Ground-state energy of soft matter in 3 dimensions with the dome-shaped repulsion max(0, 1 − (r/2)²)³

Identical classical particles lie in 3 dimensions at mean density 1, with the pair energy v(r) = max(0, 1 − (r/2)²)³. They may coincide. Bound e₀, the infimum of the energy per particle e over all periodic configurations, with any cell and any number of particles in it.

Bounds are rounded outwards (lower ones down, upper ones up). Unless stated otherwise, gaps come from the printed bounds.

Poisson summation gives, for any smooth and rapidly falling radial h,
e = [ĥ(0) − h(0)]/2 + ½ Σ n (v − h)(r) + ½ Σ m ĥ(k),
where n is the mean number of partners at distance r, m ≥ 0 is the Bragg intensity at |k| > 0 (1 for each reciprocal vector of a lattice), and transforms use exp(−2πik·x). The first term is Cohn and Kumar's bound if h ≤ v and ĥ ≥ 0. Numerically v̂(0) = 5.1063, and v̂ dips to −0.061 at k = 0.75, so h = v isn't allowed. The bcc crystal has its first Bragg shell at 1.122, and putting that at the dip would take (1.122/0.75)³ = 3.3 particles per site.

The best trial crystal from a wider scan, and four of its rivals, with each pair on a site costing v(0) = 1. Both v and e use the unrounded r, and e covers all shells, with the tail bounded.
crystal | per site | first three r (n) on other sites | v(r) | e, at most
fcc | 4 | 1.782 (48), 2.52 (24), 3.086 (96) | 0.00878, 0, 0 | 1.7108
ideal hcp | 4 | 1.782 (48), 2.52 (24), 2.91 (8) | 0.00878, 0, 0 | 1.7108
bcc | 3 | 1.574 (24), 1.817 (18), 2.57 (36) | 0.0553, 0.00532, 0 | 1.711
A15 | 3 | 1.442 (4.5), 1.612 (18), 1.766 (18) | 0.111, 0.0429, 0.0106 | 1.731
fcc | 3 | 1.619 (36), 2.289 (18), 2.804 (72) | 0.0410, 0, 0 | 1.738
Thick alternating slabs of two crystals do better: fcc with 4 per site (volume 0.95 per particle, e ≤ 1.8036) and bcc with 3 per site (volume 1.06 per particle, e ≤ 1.5688). The lever rule gives them 6/11 and 5/11 of the particles, so e₀ ≤ 1.6969.

A certificate of degree 3. With x = 0.4πr² and y = πk²/0.4, the transform takes x, x², x³ times e⁻ˣ to 1.5 − y, 3.75 − 5y + y², 13.125 − 26.25y + 10.5y² − y³ times 0.4^(−3/2) e⁻ʸ. So
h = (0.999 + 0.15x + 0.0901x² − 0.0405x³) e⁻ˣ has
ĥ = 0.4^(−3/2) (1.0303125 + 0.462625y − 0.33515y² + 0.0405y³) e⁻ʸ.
Interval arithmetic proves h ≤ v and ĥ ≥ 0. It's nearly tight at r = 0 (v = 1.000, h = 0.9990), r = 1.74 (v = 0.01437, h = 0.01433) and k = 0.77 (ĥ = 0.00025). With ĥ(0) = 4.0727 it gives e₀ ≥ 1.53.

Higher degrees, verified in the same way, with the best of five widths. Gaps are relative to the correlation energy, 0.8563, by which the upper bound undercuts the 2.5532 of uncorrelated particles. The shells (uncertified) are the first with a weight over 0.001 in the relaxed optimum, the cheapest n, m ≥ 0 that obey Poisson's formula to that degree. No configuration need have them.
degree | x/πr² | r (n) | k (m) | lower bound | gap | seconds (for that width)
3 | 0.4 | 0 (2.38), 1.743 (50.3) | 0.774 (15) | 1.540 | 18% | 0.05
7 | 0.4 | 0 (2.53), 1.741 (47.8), 2.927 (121) | 0.751 (13.6), 1.265 (35.1) | 1.6022 | 11% | 0.06
15 | 0.4 | 0 (2.54), 1.741 (47.5), 2.856 (89.8) | 0.749 (13.4), 1.229 (25.4) | 1.6090 | 10% | 0.09
27 | 0.4 | 0 (2.54), 1.741 (47.5), 2.852 (88.2) | 0.749 (13.4), 1.227 (24.9) | 1.6092 | 10% | 0.1
41 | 1 | 0 (2.55), 1.741 (47.5), 2.853 (88.2) | 0.749 (13.4), 1.227 (24.9) | 1.6092 | 10% | 0.3
So 1.6092 ≤ e₀ ≤ 1.6969.

The gap, from unrounded values, shell by shell in the best trial state (within a slab, m is multiplied by its density):
crystal, per site | shell | n or m | share of gap
fcc, 4 | r = 0 | 3 | under 0.1%
fcc, 4 | r = 1.752 | 48 | 0.3%
fcc, 4 | k = 0.699 | 8.42 | 23.0%
fcc, 4 | k = 0.807 | 6.32 | 10.5%
bcc, 3 | r = 0 | 2 | under 0.1%
bcc, 3 | r = 1.605 | 24 | 20.4%
bcc, 3 | k = 0.763 | 11.3 | 1.4%
bcc, 3 | k = 1.079 | 5.66 | 5.0%
The density difference between the slabs, which is intensity near k = 0, supplies 7.2%. Farther shells supply 32.2%.

The last h also proves e₀ ≥ 2.1092ρ − 0.5 at every density ρ. If no two particles are closer than r₀, h ≤ v is only needed beyond it, and degree 41 gives e ≥ 1.6337 for r₀ = 0.2, e ≥ 1.6772 for r₀ = 0.3 and e ≥ 1.812 for r₀ = 0.5. So no configuration that keeps all particles 0.5 apart can reach e₀.